The mixture A₁₀B₂ in a one-dimensional trap, with contact forces

Ten bosons A of mass 2 and two bosons B of mass 1 move in ℝ, each with p²/2m + ½mx² (ħ = ω = 1). A pair at distance r has V = −0.25δ(r) for AA, V = −δ(r) for AB and V = 0.25δ(r) for BB. E is the ground-state energy.

Bounds, including those on the pairs' levels, are rounded outwards (lower ones down, upper ones up). The gap and percentages come from the printed numbers.

The total mass is 20 + 2 = 22. Post's identity makes H − 1/2 a sum of pair terms ½wp² + ½kr² + V, with k = mm′/22 and w = (m + m′)²/(22mm′). For gδ(r) the lowest level is η√(wk), where 2Γ(¾ − η/2)/Γ(¼ − η/2) = −γ and γ = g/(w³k)^¼.
pair | number | k | w | √(wk) | γ | η | level ≥
AA | 45 | 2/11 | 2/11 | 0.18182 | −1.375 | −0.84042 | −0.1529
AB | 20 | 1/11 | 9/44 | 0.13636 | −5.987642 | −17.91896 | −2.4435
BB | 1 | 1/22 | 2/11 | 0.09091 | 1.9445 | 1.0762 | 0.0978
So E ≥ 0.5 − 45 × 0.1529 − 20 × 2.4435 + 0.0978 = −55.1527.

The internal kinetic energy of A₁₀ and B₂ can be reshared, since any normalized mix of pᵢ − P/N, pⱼ − P′/N′ and two species' relative momentum is conjugate to r, with P and P′ their total momenta. A share s from N bosons of total mass M gives like pairs w = 4s/M, and n unlike pairs √w = Σ√(s(N − 1)²/Mn) + √((M + M′)²/22MM′n). A gives 0.531 (was 10/11) to AA and 0.469 (was 1/11) to AB; B gives 0.999 (was 10/11) to AB and 0.001 (was 1/11) to BB (60 ms to optimize).
pair | w, rounded down | √(wk) | γ | η | level ≥
AA | 0.531 × 1/5 ≥ 0.10620 | 0.13896 | −2.05796 | −2.06278 | −0.2867
AB | [√(0.469 × 81/400) + √(0.999 × 1/40) + √(11/400)]² ≥ 0.39947 | 0.19057 | −3.624391 | −6.54926 | −1.2481
BB | 0.001 × 2 ≥ 0.0020000 | 0.009535 | 57.25 | 1.4804 | 0.0141
Now E ≥ 0.5 − 45 × 0.2867 − 20 × 1.2481 + 0.0141 = −37.3494.

From above take exp(−½Σar²), with a = 1.17 for AA, 1.51 for AB and 0.177 for BB. A pair has ⟨r²⟩ = (1/2)R and ⟨δ⟩ = 1/√(πR), where R is its resistance in a network of conductances a. Modes within A have stiffness 10 × 1.17 + 2 × 1.51 = 14.72 and within B have stiffness 10 × 1.51 + 2 × 0.177 = 15.454. Energies are rounded up.
pair | R | (1/4)a(1/m + 1/m′) | (1/4)kR | ⟨V⟩ | all such pairs
AA | 2/14.72 ≈ 0.1359 | 0.2925 | 0.0062 | −0.3826 | −3.7755
AB | (9/10)/14.72 + (1/2)/15.454 + 1/30.20 ≈ 0.1266 | 0.5663 | 0.0029 | −1.5856 | −20.3280
BB | 2/15.454 ≈ 0.12942 | 0.0885 | 0.0015 | 0.3921 | 0.4821
With the centre of mass, E ≤ −23.1214.

So −37.3494 ≤ E ≤ −23.1214. The gap 14.2280 is 29% of the trial state's Σ|⟨V⟩| = 49.3, and resharing closed 56% of Post's. Gaussians of the unrounded widths overshoot the reshared levels by totals of 4.7568 for AA, 9.0839 for AB and 0.3834 for BB, leaving 0.0039 for the trial state's extra kinetic energy and rounding. Attraction wins, as E is below the free 6. Without the trap this state has internal energy −23.959 or less, so some of the atoms bind by themselves.

Changing only AB gives:
V for AB | A's share to AB | Post | reshared | upper
δ(r) | 0.03 | −2.667 | −2.472 | 4.457
−0.5δ(r) | 0.252 | −18.431 | −16.375 | −9.836
−2δ(r) | 0.672 | −201.835 | −104.113 | −65.374